Choosing moments to bound the energy of a nine-site piece of the triangular lattice in the extended Hubbard model

The sites, with one orbital each, lie on a triangular grid:

       1
 2   3   4   5
   6       7
     8   9

The 12 nearest-neighbour bonds are 2–3–4–5, 8–9, 1–3, 1–4, 2–6, 3–6, 4–7, 5–7, 6–8 and 7–9. The Hamiltonian is H = −t Σ hᵢⱼ + U Σ nᵢ↑nᵢ↓ + V Σ (nᵢ − 1)(nⱼ − 1), where hᵢⱼ = Σσ (c†ᵢσ cⱼσ + h.c.) hops along a bond. Here t = 1, U = 4 and V = 2 on the bonds, so energies are in units of t.

E₀ is the lowest energy of this finite lattice model with five electrons. Which of nine families of constraints raise a lower bound on it most?

Bounds are rounded outwards (lower ones down, upper ones up), and in the table of candidates, shares between 1.5% and 2% are rounded down. Unless stated otherwise, gaps and percentages come from the printed numbers.

The one-electron levels are −2.912, −1.879, −1.414, −0.286, 0.347, 1.199, 1.414, 1.532 and 2, so five free electrons leave an open shell, with one in the orbital at −1.414, at a total of −11.00. With the interaction, the best determinant found gives E₀ ≤ −7.7922, and a Lanczos vector of spin 1/2 over 3024 determinants gives E₀ ≤ −8.2986. Their difference, 0.5064, serves as the correlation energy.

A ground state chosen with total Sᶻ = ½ makes the matrix ⟨A†B⟩ positive semidefinite for A, B in any list of operators, and has ⟨A†(Σnᵢ − 5)⟩ = ⟨A†(Sᶻ − ½)⟩ = 0, so the least ⟨H⟩ under these conditions is a lower bound. The first list has 1, cᵢσ, nᵢ, nᵢ↑nᵢ↓, cᵢ↑cᵢ↓, the spins Sᵢ and their adjoints. Operators that lead to an impossible sector are set to annihilate the state. Averaging over the symmetry (2↔5, 3↔4, 6↔7, 8↔9) leaves 263 unknown moments, and the bound is −10.7668.

At site 6 the equations of motion are
  [c₆↑, H] = −c₂↑ − c₃↑ − c₈↑ + 4n₆↓c₆↑ + φc₆↑,
  [n₆↓c₆↑, H] = 4n₆↓c₆↑ + φn₆↓c₆↑ − (n₆↓c₂↑ − S⁻₆c₂↓ + c†₂↓c₆↑c₆↓) − (n₆↓c₃↑ − S⁻₆c₃↓ + c†₃↓c₆↑c₆↓) − (n₆↓c₈↑ − S⁻₆c₈↓ + c†₈↓c₆↑c₆↓),
where φ = 2(n₂ − 1) + 2(n₃ − 1) + 2(n₈ − 1) is the potential of the other sites.
They suggest some of these nine candidates, each taken together with adjoints, spin-rotated images and i ↔ j:
- Hubbard operators: nᵢ↓cᵢ↑ on the 9 sites
- bond hops: c†ᵢσ cⱼσ′ on the 12 bonds
- spin-dressed electrons: Sᶻᵢcⱼ↑ + S⁻ᵢcⱼ↓ on the 12 bonds
- pair-dressed holes: c†ⱼ↓cᵢ↑cᵢ↓ on the 12 bonds
- spin twists: Sᵢ×Sⱼ on the 12 bonds
- distant spin dressings: Sᶻᵢcₖ↑ + S⁻ᵢcₖ↓ on the 14 pairs i, k two bonds apart
- distant hops: c†ᵢσ cₖσ′ on the 14 pairs i, k two bonds apart
- three-site density matrices: ρ ⪰ 0 on the 17 connected triples
- stationarity conditions: ⟨[H, A†B]⟩ = 0, true of any eigenstate, for A and B of the form cᵢ↑ or nᵢ↓cᵢ↑

Each round tries every candidate left. The table gives the share of the remaining gap that it closes, and the best is kept. A row ends when its family is kept, and too large means over 3500 moments. Nothing tried in round 4 reaches 2%, so we stop there. Figures for sets whose bounds aren't printed use unrounded values.

candidate | round 1 | round 2 | round 3 | round 4
Hubbard operators | 4% | 1% | 0% | 0%
bond hops | 83%
spin-dressed electrons | 1% | 4% | 1% | too large
pair-dressed holes | 4% | 5% | 4% | too large
spin twists | 0% | 0.3% | 1% | too large
distant spin dressings | 1% | 1% | 0% | too large
distant hops | 16% | 61%
three-site density matrices | 59% | 39% | 28%
stationarity conditions | 0% | 1.8% | 1% | too large

round | added | moments | largest block | seconds for the kept set | E₀ ≥ | gap/correlation energy
1 | bond hops | 968 | 38 | 1.0 | −8.7235 | 84%
2 | distant hops | 2250 | 66 | 8.9 | −8.4661 | 33%
3 | three-site density matrices | 3436 | 66 | 17 | −8.4189 | 24%

Once the bond hops are in, the gain from three-site density matrices falls from 1.445 to 0.166. Leaving one family out of the final set multiplies its gap by 8.0 (bond hops), 2.2 (distant hops) and 1.39 (three-site density matrices).

Here are some uncertified moments of the optima found, beside the symmetry-averaged trial state's. Some spin correlations are left out.

moment | round 1 | round 2 | round 3 | trial state
⟨n₁⟩ | 0.205 | 0.190 | 0.186 | 0.174
⟨n₂⟩ | 0.325 | 0.329 | 0.324 | 0.328
⟨n₃⟩ | 0.898 | 0.904 | 0.910 | 0.920
⟨n₆⟩ | 0.695 | 0.694 | 0.697 | 0.693
⟨n₈⟩ | 0.480 | 0.477 | 0.476 | 0.472
⟨n₁↑n₁↓⟩ | 0.002 | 0.002 | 0.003 | 0.004
⟨n₂↑n₂↓⟩ | 0.008 | 0.009 | 0.012 | 0.015
⟨n₃↑n₃↓⟩ | 0.172 | 0.172 | 0.177 | 0.189
⟨n₆↑n₆↓⟩ | 0.083 | 0.084 | 0.090 | 0.094
⟨n₈↑n₈↓⟩ | 0.007 | 0.005 | 0.005 | 0.005
⟨h₁₃⟩ | 0.700 | 0.667 | 0.666 | 0.649
⟨h₂₃⟩ | 0.937 | 0.957 | 0.963 | 0.988
⟨h₂₆⟩ | 0.871 | 0.877 | 0.875 | 0.891
⟨h₃₄⟩ | 0.767 | 0.717 | 0.723 | 0.695
⟨h₃₆⟩ | 1.126 | 1.176 | 1.194 | 1.244
⟨S₁·S₃⟩ | – | – | −0.048 | −0.043
⟨S₂·S₃⟩ | – | – | −0.106 | −0.107
⟨S₂·S₆⟩ | – | – | −0.085 | −0.086
⟨S₃·S₄⟩ | – | – | −0.074 | −0.063

The mean occupations per one-electron orbital, each rounded on its own, are:

level | round 1 | round 2 | round 3 | trial state
−2.912 | 1.974 | 1.914 | 1.924 | 1.922
−1.879 | 1.808 | 1.811 | 1.825 | 1.873
−1.414 | 1.024 | 0.998 | 0.987 | 0.952
−0.286 | 0.009 | 0.067 | 0.054 | 0.059
0.347 | 0.007 | 0.060 | 0.060 | 0.048
1.199 | 0.017 | 0.038 | 0.037 | 0.034
1.414 | 0.053 | 0.039 | 0.037 | 0.030
1.532 | 0.090 | 0.054 | 0.053 | 0.060
2.000 | 0.017 | 0.019 | 0.024 | 0.021

With the multipliers checked in interval arithmetic, the families kept give −8.4189 ≤ E₀ ≤ −8.2986. For other values of V, here is the bracket with the first list and Hubbard operators, and the share of it that one more family closes.

V | 0 | 0.5 | 1 | 4
E₀ ≤ | −9.194 | −8.737 | −8.427 | −11.042
E₀ ≥ | −9.775 | −9.726 | −9.828 | −16.049
bond hops | 39% | 62% | 72% | 62%
spin-dressed electrons | 69% | 33% | 16% | 7%
pair-dressed holes | 21% | 11% | 6% | 4%
spin twists | 0% | 0% | 0% | 0%
distant spin dressings | 29% | 15% | 8% | 2%
distant hops | 0% | 9% | 12% | 14%
three-site density matrices | 53% | 57% | 57% | 74%
stationarity conditions | 12% | 0% | 0% | 0%